A Delsarte–Yudin test of a Reed–Solomon code of length 3 and dimension 2 over GF(9) with all antipodes as a ground state of 1/r on S²³

N = 162 classical particles lie on the unit sphere in ℝ²⁴, and r is the chord between two. The energy E sums 1/r over all 13041 pairs, and E₀ is its minimum. The candidate is the values of all polynomials of degree below 2 over GF(9) at 3 fixed points, with each symbol replaced by a vertex of a regular simplex in ℝ⁸ centred at 0 and the whole vector normalized, together with their negatives.

Bounds are rounded outwards (lower ones down, upper ones up). Unlike other decimals, differences from a bound (also as percentages) use its printed value.

Words that differ in w places have the inner product 1 − (3/8)w. Any 2 symbols determine a word, so inclusion–exclusion counts its partners as 24 at w = 2, 56 at w = 3. The negatives repeat each count with the opposite sign.

With t = x·y = 1 − r²/2, a pair has f(t) = 1/(2 − 2t)^(1/2). The zonal polynomials of S²³ are P₁ = t, P₂ = (24t² − 1)/23, P₃ = (26t³ − 3t)/23, P₄ = (728t⁴ − 156t² + 3)/575, … Decimals are calculated from unrounded values, and then rounded.
t | partners n | f | P₂ | P₃ | P₄
−1 | 1 | 0.5 | 1 | −1 | 1
−1/4 | 24 | 0.63245553 | 1/46 | 11/736 | −5/736
−1/8 | 56 | 0.66666667 | −5/184 | 83/5888 | 379/294400
1/8 | 56 | 0.75592895 | −5/184 | −83/5888 | 379/294400
1/4 | 24 | 0.81649658 | 1/46 | −11/736 | −5/736
So E/N = ½ Σ n f = 57.470103. The candidate's structure factors S_k = 1 + Σ n P_k are S₁ = 0, S₂ = 0, S₃ = 0, S₄ = 33453/18400, so it's a 3-design. Any configuration's S_k are sums of squares, and for h = Σ c_k P_k,
2E/N = 162c₀ − h(1) + Σ n (f − h) + Σ_(k≥1) c_k S_k.
A bound needs h ≤ f and c₁, c₂, … ≥ 0.

In an ideal 3-design, the 161 partners would have Σt = −1, Σt² = 23/4, Σt³ = −1. Gauss quadrature puts them at the roots of 548t² + 92t − 19, that is at −0.2882, 0.1203, with weights 49.86, 111.14. Let h touch f nearby. The divided differences of f at −2/7, −2/7, 1/7, 1/7 are
order 0: 0.62360956, 0.62360956, 0.76376262, 0.76376262
order 1: 0.24251483, 0.32702379, 0.44552819
order 2: 0.19718756, 0.27651028
order 3: 0.18508634
Newton's products expand as
t + 2/7 = 2/7 + P₁
(t + 2/7)² = 145/1176 + (4/7) P₁ + (23/24) P₂
(t + 2/7)²(t − 1/7) = 17/2744 + (3/26) P₁ + (23/56) P₂ + (23/26) P₃
So h = 0.71835928 + 0.37654955 P₁ + 0.26498902 P₂ + 0.16373022 P₃. The slack f − h = (t + 2/7)²(t − 1/7)² f⁽⁴⁾(ξ)/24 is nonnegative, like every derivative of f. Hence E₀/N ≥ (162c₀ − h(1))/2 ≈ (162 × 0.71835928 − 1.5236281)/2, and
57.4252 ≤ E₀/N ≤ 57.4702.

These bounds differ by 0.0450, which is 10% of the 0.430 saved over random positions. Of the slack, 63.5% comes from t = −1, 0.7% from t = −1/4, 16.8% from t = −1/8, 0.6% from t = 1/8 and 18.4% from t = 1/4. The candidate is not a ground state: numerical descent reaches a verified E/N ≤ 57.4368, which is below the candidate's E/N by 0.0333, or 74% of the gap. So 57.4252 ≤ E₀/N ≤ 57.4368.

Lower degrees give 56.74 (degree 1, contacts at −0.006) and 57.17 (degree 2, contacts at −1, 0.03).